Is there a gap in a chain of 3 species with biased exchange?

Each site of an infinite chain has the states |0⟩, |1⟩, |2⟩, and H = Σhᵢ, where hᵢ acts on 2 consecutive sites as P₁ + P₂ + P₃ + (1/2)P₄, with orthogonal projectors on
P₁: |01⟩ − 2|10⟩
P₂: |02⟩ − 2|20⟩
P₃: |12⟩ − 2|21⟩
P₄: |22⟩
Bound Δ, the infimum of the positive spectrum over all finite defects and domain walls between zero-energy states.

All bounds are rounded outwards (lower ones down, upper ones up). The percentage after “at least” comes from the printed bounds, and is rounded down.

The moves conserve the counts N(1) and N(2). Up to period 3, the repeating patterns on which no term acts are 0 and 1.

Upper bounds. H maps a finite defect in such patterns only to other shapes and positions of it, and any positive level among these is at least Δ (z is the Bloch phase per step, tried at ±1). A search of hundreds of defects for low levels gave this example:
- …000 1 000… only hops, in steps of 1. On it 5H = 5 − 2z − 2z⁻¹. At z = 1 this is 1/5.

On 3 sites, h₁+h₂ splits the strings on which it acts into connected classes:
001 010 100 (and 3 more with this spectrum): [[1,−2,0], [−2,5,−2], [0,−2,4]]/5, eigenvalues 0, 3/5, 7/5
012 021 102 120 201 210: [[2,−2,−2,0,0,0], [−2,5,0,0,−2,0], [−2,0,5,−2,0,0], [0,0,−2,5,0,−2], [0,−2,0,0,5,−2], [0,0,0,−2,−2,8]]/5, eigenvalues 0, 3/5 (×2), 7/5 (×2), 2
022 202 220 (and 1 more with this spectrum): [[7,−4,0], [−4,10,−4], [0,−4,13]]/10, characteristic polynomial (x − 1)(100x² − 200x + 59), eigenvalues (10 − √41)/10, 1, (10 + √41)/10
222: 1

Lower bounds. Let εₘ be the least nonzero level of m consecutive terms with open ends. Terms more than 1 apart commute, so their products are ≥ 0, and ‖h‖ ≤ 1. Squaring the block and adding its translates, as Knabe did, then gives Δ ≥ (mεₘ − 1)/(m − 1). Gosset and Mozgunov's weights j(m + 1 − j) on the terms give (28/27)(ε₆ − 3/28) at m = 6. A semidefinite program also finds a γ for which H² − γH splits into positive m-term pieces and positive distant products, so Δ ≥ γ.
m | largest matrix | εₘ ≥ | in the class of | Knabe | Gosset–Mozgunov | unknowns in the program | γ | seconds
2 | 6 | 0.3596 | 022 | none | none | 4 | 0.199999 | 0.04
3 | 12 | 0.3014 | 0022 | none | 0.00194 | – | not run | 0.01
4 | 30 | 0.2711 | 00022 | 0.0281 | 0.0846 | – | not run | 0.02
5 | 90 | 0.2532 | 000022 | 0.0665 | 0.120 | – | not run | 0.05
6 | 210 | 0.2415 | 0000022 | 0.0898 | 0.139 | – | not run | 0.2

A short certificate, checked exactly, is M = {h₁,h₂} + ΣᵢΣ_P aᵢ(P) g(P) Pᵢ ≥ 0, where h = Σg(P) P:
projector | g | a₁, a₂ | g − Σa
P₁, P₂, P₃ | 1 | 2/5, 2/5 | 1/5
P₄ | 1/2 | −1/2, 4/5 | 1/5
The anticommutators have total weight 1 at distance 1, as in H², and farther terms commute and have products ≥ 0. So the translates of M add up to at most H² − (1/5)H, and Δ ≥ 1/5. On each class of connected states on which a term acts, M is
001 010 100 (and 3 more with this spectrum): [[2,−6,4], [−6,18,−12], [4,−12,8]]/25, eigenvalues 0 (×2), 28/25
012 021 102 120 201 210: [[6,−8,−8,4,4,0], [−8,18,4,0,−14,4], [−8,4,18,−14,0,4], [4,0,−14,18,4,−20], [4,−14,0,4,18,−20], [0,4,4,−20,−20,48]]/25, eigenvalues 0 (×3), 28/25 (×2), 14/5
022 202 220 (and 1 more with this spectrum): [[68,−44,16], [−44,72,−68], [16,−68,87]]/100, characteristic polynomial 2500x³ − 5675x² + 2565x − 51, eigenvalues 0.0208, 0.590, 1.66
222: 13/20

The certificate meets the defect's level, so Δ = 1/5 exactly. The level ε₆ exceeds Δ by at least 20%.